Order of two Bloch levels at A in a tetragonal lattice with space group P4₂/mmc

A particle in the infinite continuum has H = −∇² + V, with

V = −0.3 C₁ + 0.2 C₂
C₁ = cos x cos z − cos y cos z
C₂ = cos 2x cos y + cos x cos 2y

The coordinates are the phases bᵢ·r of the cell's reciprocal basis, so ∇² = ∂x² + ∂y² + 1.5∂z², with energies in units of ħ²b₁²/2m. Reciprocal vectors G = (h, j, l) have integer entries, and |G|² = h² + j² + 1.5l².

At Bloch vector k = (1/2, 1/2, 1/2), sector A is odd under (x, y, z) → (−x, y, z) and (y, −x, −z + π). Sector B is even under (−x, −y, −z), and odd under (−x, y, z) and (x, y, −z). Bound their lowest levels, E_A and E_B, and Δ = E_B − E_A.

Bounds are rounded outwards (lower ones down, upper ones up), and each term in a sum's upper bound is rounded up. Percentages and bounds on Δ come from the printed numbers.

Term by term V ≥ −(0.3×2 + 0.2×2) = −1, and subdividing the cell proves V ≥ v = −0.657.

Sector A has symmetrized waves of kinetic energy 0.875, 2.875, 2.875, …, of which ten are needed.

function | kinetic energy t | mean square
f₁ = sin(x/2) sin(y/2) cos(z/2) + sin(x/2) sin(y/2) sin(z/2) | 0.875 | 1/4
f₂ = sin(3x/2) sin(y/2) cos(z/2) + sin(x/2) sin(3y/2) sin(z/2) | 2.875 | 1/4
f₃ = sin(3x/2) sin(y/2) sin(z/2) + sin(x/2) sin(3y/2) cos(z/2) | 2.875 | 1/4
f₄ = sin(3x/2) sin(3y/2) cos(z/2) + sin(3x/2) sin(3y/2) sin(z/2) | 4.875 | 1/4
f₅ = sin(3x/2) sin(y/2) cos(3z/2) − sin(x/2) sin(3y/2) sin(3z/2) | 5.875 | 1/4
f₆ = sin(3x/2) sin(y/2) sin(3z/2) − sin(x/2) sin(3y/2) cos(3z/2) | 5.875 | 1/4
f₇ = sin(5x/2) sin(y/2) cos(z/2) + sin(x/2) sin(5y/2) sin(z/2) | 6.875 | 1/4
f₈ = sin(5x/2) sin(y/2) sin(z/2) + sin(x/2) sin(5y/2) cos(z/2) | 6.875 | 1/4
f₉ = sin(5x/2) sin(3y/2) cos(z/2) + sin(3x/2) sin(5y/2) sin(z/2) | 8.875 | 1/4
f₁₀ = sin(5x/2) sin(3y/2) sin(z/2) + sin(3x/2) sin(5y/2) cos(z/2) | 8.875 | 1/4

C₁f₁ = (1/4) f₂ − (1/4) f₃ + (1/4) f₅ + (1/4) f₆
C₂f₁ = (1/4) f₂ + (1/4) f₃ − (1/2) f₄ − (1/4) f₇ − (1/4) f₈ + (1/4) f₉ + (1/4) f₁₀
Vf₁ = −0.025 f₂ + 0.125 f₃ − 0.1 f₄ − 0.075 f₅ − 0.075 f₆ − 0.05 f₇ − 0.05 f₈ + 0.05 f₉ + 0.05 f₁₀

So f₁ has energy θ = 0.875, and squared couplings (after normalization) w₂ = 0.025² = 0.000625, w₃ = 0.125² = 0.015625, w₄ = 0.1² = 0.01, w₅ = 0.075² = 0.005625, w₆ = 0.075² = 0.005625, w₇ = 0.05² = 0.0025, w₈ = 0.05² = 0.0025, w₉ = 0.05² = 0.0025 and w₁₀ = 0.05² = 0.0025. W = V − v is nonnegative with mean 0.657 in f₁, so Cauchy–Schwarz gives W ≥ |Wf₁⟩⟨Wf₁|/⟨f₁, Wf₁⟩ (Aronszajn). This rank-one term lifts the lowest level of −∇² + v from 0.218 to at least E, for any E between that and the next level, 2.218, at which Σ w/(t + v − E) ≤ 0.657²/(E − 0.218) − 0.657. At E = 0.856 the left side is 0.01625/1.362 + 0.01/3.362 + 0.01125/4.362 + 0.005/5.362 + 0.005/7.362 ≤ 0.0120 + 0.0030 + 0.0026 + 0.0010 + 0.0007 = 0.0193 and the right is at least 0.0195, so E_A ≥ 0.856. V averages 0.075 in f₃, so f₁ + u f₃ has energy (0.875 + 0.25 u + 2.95 u²)/(1 + u²), and u = −0.06 gives E_A ≤ 0.868.

Sector B starts at t = 0.875, 2.875, 2.875, …, of which ten are needed.

function | t | mean square
g₁ = sin(x/2) cos(y/2) sin(z/2) | 0.875 | 1/8
g₂ = sin(3x/2) cos(y/2) sin(z/2) | 2.875 | 1/8
g₃ = sin(x/2) cos(3y/2) sin(z/2) | 2.875 | 1/8
g₄ = sin(x/2) cos(y/2) sin(3z/2) | 3.875 | 1/8
g₅ = sin(3x/2) cos(y/2) sin(3z/2) | 5.875 | 1/8
g₆ = sin(x/2) cos(3y/2) sin(3z/2) | 5.875 | 1/8
g₇ = sin(5x/2) cos(y/2) sin(z/2) | 6.875 | 1/8
g₈ = sin(x/2) cos(5y/2) sin(z/2) | 6.875 | 1/8
g₉ = sin(5x/2) cos(3y/2) sin(z/2) | 8.875 | 1/8
g₁₀ = sin(3x/2) cos(5y/2) sin(z/2) | 8.875 | 1/8

C₁g₁ = (1/2) g₁ − (1/4) g₂ + (1/4) g₃ − (1/2) g₄ + (1/4) g₅ − (1/4) g₆
C₂g₁ = −(1/4) g₂ − (1/4) g₃ + (1/4) g₇ − (1/4) g₈ + (1/4) g₉ + (1/4) g₁₀
Vg₁ = −0.15 g₁ + 0.025 g₂ − 0.125 g₃ + 0.15 g₄ − 0.075 g₅ + 0.075 g₆ + 0.05 g₇ − 0.05 g₈ + 0.05 g₉ + 0.05 g₁₀

Here θ = 0.875 − 0.15 = 0.725, and w₂ = 0.025² = 0.000625, w₃ = 0.125² = 0.015625, w₄ = 0.15² = 0.0225, w₅ = 0.075² = 0.005625, w₆ = 0.075² = 0.005625, w₇ = 0.05² = 0.0025, w₈ = 0.05² = 0.0025, w₉ = 0.05² = 0.0025 and w₁₀ = 0.05² = 0.0025. Now W has mean 0.507, and E = 0.702 lies between 0.218 and 2.218. The sum is 0.01625/1.516 + 0.0225/2.516 + 0.01125/4.516 + 0.005/5.516 + 0.005/7.516 ≤ 0.0108 + 0.0090 + 0.0025 + 0.0010 + 0.0007 = 0.0240, against 0.507²/0.484 − 0.507 ≥ 0.024, so E_B ≥ 0.702. V averages −0.075 in g₃, so g₁ + u g₃ has energy (0.725 − 0.25 u + 2.8 u²)/(1 + u²), and u = 0.06 gives E_B ≤ 0.718.

So far −0.166 ≤ Δ ≤ −0.138, which already puts B lower. Now let P project on a sector's n functions of least kinetic energy, listed above or not. Ritz's upper bound ignores the rest. Schur's lower bound keeps the couplings to them, but lowers V to −0.657 among them. Aronszajn's lowers W = V + 0.657 ≥ 0 to WP(PWP)⁻¹PW, and also bounds the second level, which Temple's inequality needs.

sector | n | Ritz (upper) | Schur | Aronszajn | Temple | (upper − best lower)/splitting | time
A | 1 | 0.875 | 0.855 | 0.856 | 0.839 | 12% | 5 ms
A | 3 | 0.8674 | 0.8603 | 0.8604 | 0.8508 | 4.5% | 5 ms
A | 7 | 0.8631 | 0.8611 | 0.8612 | 0.8569 | 1.2% | 5 ms
A | 19 | 0.8613665 | 0.8613608 | 0.8613609 | 0.8613287 | 0.0036% | 6 ms
A | 46 | 0.86136125 | 0.86136119 | 0.86136119 | 0.86136062 | 3.9×10⁻⁵% | 9 ms
B | 1 | 0.725 | 0.701 | 0.702 | 0.684 | 15% | 4 ms
B | 3 | 0.718 | 0.703 | 0.703 | 0.694 | 9.6% | 4 ms
B | 7 | 0.7073 | 0.7055 | 0.7055 | 0.7021 | 1.2% | 4 ms
B | 19 | 0.7056831 | 0.7056791 | 0.7056791 | 0.7056583 | 0.0026% | 6 ms
B | 46 | 0.70567929 | 0.70567924 | 0.70567924 | 0.70567883 | 3.2×10⁻⁵% | 9 ms

Hence −0.15568201 ≤ Δ ≤ −0.15568190, and B is lower. Among all the levels at this k (uncertified), E_A is shared by bands 5 and 6 and E_B is shared by bands 1 and 2.

First-order perturbation theory gives Δ = −0.15. Second order gives 0.875 − 0.01625/2 − 0.01/4 − 0.01125/5 − 0.005/6 − 0.005/8 ≈ 0.8606667 for A, which is provably too low, by about 0.45% of |Δ|. For B it gives 0.725 − 0.01625/2 − 0.0225/3 − 0.01125/5 − 0.005/6 − 0.005/8 ≈ 0.7056667, which is provably too low, by about 0.0081% of |Δ|.

Against E_A ≈ 0.861361, at n = 7 the Ritz value, 0.863077, is 0.001716 too high and the Schur bound, 0.861186, is 0.000175 too low. The omitted part of the state has mean kinetic energy 7.5 and mean potential −0.05 (uncertified), where the bound assumes −0.657. Giving every omitted function the least of their kinetic energies, 6.875, makes the Schur bound 0.860912, which multiplies its error by 2.6. Using the floor −1 instead makes the Schur bound 0.861071, which multiplies its error by 1.7.